How many s, p, d, f and g electrons does Th¹²⁺ have?

The thorium ion Th¹²⁺ has 78 electrons and a fixed nucleus, with H = Σᵢ(−½∇ᵢ² − 90/rᵢ) + W (continuum, nonrelativistic, atomic units), where W sums 1/rᵢⱼ over 3003 pairs. Let n count the electrons with orbital angular momentum l. Bound ⟨n⟩ in an exact ground state, of energy E.

Bounds are rounded outwards (lower ones down, upper ones up). The gap and percentages come from the printed numbers.

The Hartree–Fock determinant [Xe] 4f¹⁴ 5d¹⁰ ¹S gives E ≤ −24326. So for any number t, a lower bound L on H + tn gives, in the ground state, t⟨n⟩ ≥ L − E ≥ L + 24326. Smearing the 78 electrons to Gaussians of width s lowers their repulsion, and their difference from a screening charge (charges q shaped like exp(−r²/a²)) has a positive Coulomb energy. Dropping that square gives Onsager's inequality W ≥ Σᵢu(rᵢ) − D, with u(r) = maxₛ[Σq erf(r/√(a² + s²))/r − 1/(√(2π)s)] and D = ΣΣqq′/√(π(a² + a′²)). That leaves independent electrons, whose lowest levels we add up. At t = 0, (q, a) = (3.5, 0.023), (14, 0.081), (33.6, 0.25), (26.5, 0.64) gives D ≤ 8896.73 (the unrounded sum of self-energies near 212, 965, 1802, 438 and cross terms near 657, 529, 163, 2020, 649, 1462). At a few radii, with one term for each Gaussian and the smeared electron's self-energy last, adding the terms as rounded:

r | best s | u(r) | screened charge 90 − ru
0.01 | 0.012 | 145 + 192 + 151 + 47 − 33 = 502 | 85.0
0.03 | 0.017 | 101 + 183 + 151 + 47 − 23 = 459 | 76.2
0.1 | 0.036 | 35.0 + 124.5 + 142.6 + 46.3 − 11.1 = 337.3 | 56.3
0.3 | 0.084 | 11.7 + 46.7 + 99.9 + 43.2 − 4.7 = 196.8 | 31.0
1 | 0.31 | 3.50 + 14.00 + 33.59 + 25.26 − 1.29 = 75.06 | 14.9

Lower bounds on the filled levels of −½∇² − 90/r + u are 1s² −3563.14, 2s² −625.32, 2p⁶ −606.42, 3s² −163.35, 3p⁶ −153.81, 3d¹⁰ −135.48, 4s² −46.46, 4p⁶ −42.00, 4d¹⁰ −33.56, 4f¹⁴ −21.90, 5s² −15.52, 5p⁶ −13.77, 5d¹⁰ −10.64, so E ≥ −15826.98 − 8896.73 ≥ −24724. That gap, 398 or 1.6% of the upper bound's size, gets divided by t, so t can't be small, while a large t distorts the atom.

The term tn shifts every level of one l by t, so t > 0 bounds the count from below and t < 0 from above. Each time the screening is refitted and the levels are refilled. An l that the determinant leaves empty is only lowered. The table has the best t tried from a round series, and, if that gives information, a smaller and a larger one.

l | t | L | count
s | 100 | −24026 | ≥ 3.0
s | 200 | −23505 | ≥ 4.1
s | 500 | −22305 | ≥ 4.0
s | −20 | −25039 | ≤ 35.7
s | −50 | −25872 | ≤ 31.0
s | −100 | −27944 | ≤ 36.2
p | 70 | −23617 | ≥ 10.1
p | 150 | −22657 | ≥ 11.1
p | 300 | −21696 | ≥ 8.7
p | −20 | −25353 | ≤ 51.4
p | −50 | −26614 | ≤ 45.8
p | −100 | −29416 | ≤ 50.9
d | 70 | −23675 | ≥ 9.3
d | 150 | −22887 | ≥ 9.5
d | 300 | −22795 | ≥ 5.1
d | −20 | −25406 | ≤ 54.0
d | −50 | −26812 | ≤ 49.8
d | −100 | −29665 | ≤ 53.4
f | 3000 | −24403 | ≥ −0.1 (no information)
f | −20 | −25249 | ≤ 46.2
f | −50 | −26336 | ≤ 40.2
f | −100 | −28771 | ≤ 44.5
g | −15 | −24829 | ≤ 33.6
g | −30 | −25121 | ≤ 26.5
g | −70 | −26540 | ≤ 31.7

With the s levels raised by 200, (q, a) = (3.2, 0.022), (13.2, 0.078), (31.5, 0.24), (29.7, 0.66) gives D ≤ 8509.88 and, per electron, the lower bounds 1s² −3375.05, 2p⁶ −616.66, 2s² −435.07, 3p⁶ −160.98, 3d¹⁰ −143.13, 4p⁶ −46.10, 4d¹⁰ −37.74, 4f¹⁴ −26.25, 5p⁶ −15.12, 5d¹⁰ −11.82, 5f⁶ −7.79, so H + tn ≥ −14994.54 − 8509.88 ≥ −23505. Compared with t = 0, the filling has 6 more in 5f, with 2 fewer in 3s, 2 fewer in 4s and 2 fewer in 5s. Hence the s count is ≥ (−23505 + 24326)/200 ≥ 4.1.

With the p levels raised by 150, (q, a) = (3, 0.021), (11.6, 0.073), (30.2, 0.21), (32.8, 0.66) gives D ≤ 8497.11 and, per electron, the lower bounds 1s² −3572.44, 2s² −633.55, 2p⁶ −465.08, 3s² −169.91, 3d¹⁰ −142.37, 4s² −51.78, 4d¹⁰ −38.93, 4f¹⁴ −27.30, 5s² −17.53, 5d¹⁰ −12.29, 3p⁶ −10.48, 5f¹² −8.13, so H + tn ≥ −14159.44 − 8497.11 ≥ −22657. Compared with t = 0, the filling has 12 more in 5f, with 6 fewer in 4p and 6 fewer in 5p. Hence the p count is ≥ (−22657 + 24326)/150 ≥ 11.1.

With the d levels lowered by 50, (q, a) = (4.1, 0.025), (17.7, 0.093), (28.5, 0.3), (26.1, 1.2) gives D ≤ 7231.64 and, per electron, the lower bounds 1s² −3594.13, 2s² −656.29, 2p⁶ −637.25, 3d¹⁰ −216.06, 3s² −193.52, 3p⁶ −184.07, 4d¹⁰ −107.21, 5d¹⁰ −73.23, 4s² −69.66, 4p⁶ −65.28, 6d¹⁰ −60.49, 7d¹⁰ −55.59, 8d² −53.57, so H + tn ≥ −19579.74 − 7231.64 ≥ −26812. Compared with t = 0, the filling has 10 more in 6d, 10 more in 7d and 2 more in 8d, with 14 fewer in 4f, 2 fewer in 5s and 6 fewer in 5p. Hence the d count is ≤ (−26812 + 24326)/(−50) ≤ 49.8.

Taking the best rows, and that each count lies between 0 and 78:

l | determinant | certified
s | 2 + 2 + 2 + 2 + 2 | 4.1 to 31.0
p | 6 + 6 + 6 + 6 | 11.1 to 45.8
d | 10 + 10 + 10 | 9.5 to 49.8
f | 14 | 0.0 to 40.2
g | 0 | 0.0 to 26.5

The lower bounds account for 24.7 of the 78 electrons, or 32%. The table shows a positive mean count for s, p and d, and leaves that open for f and g.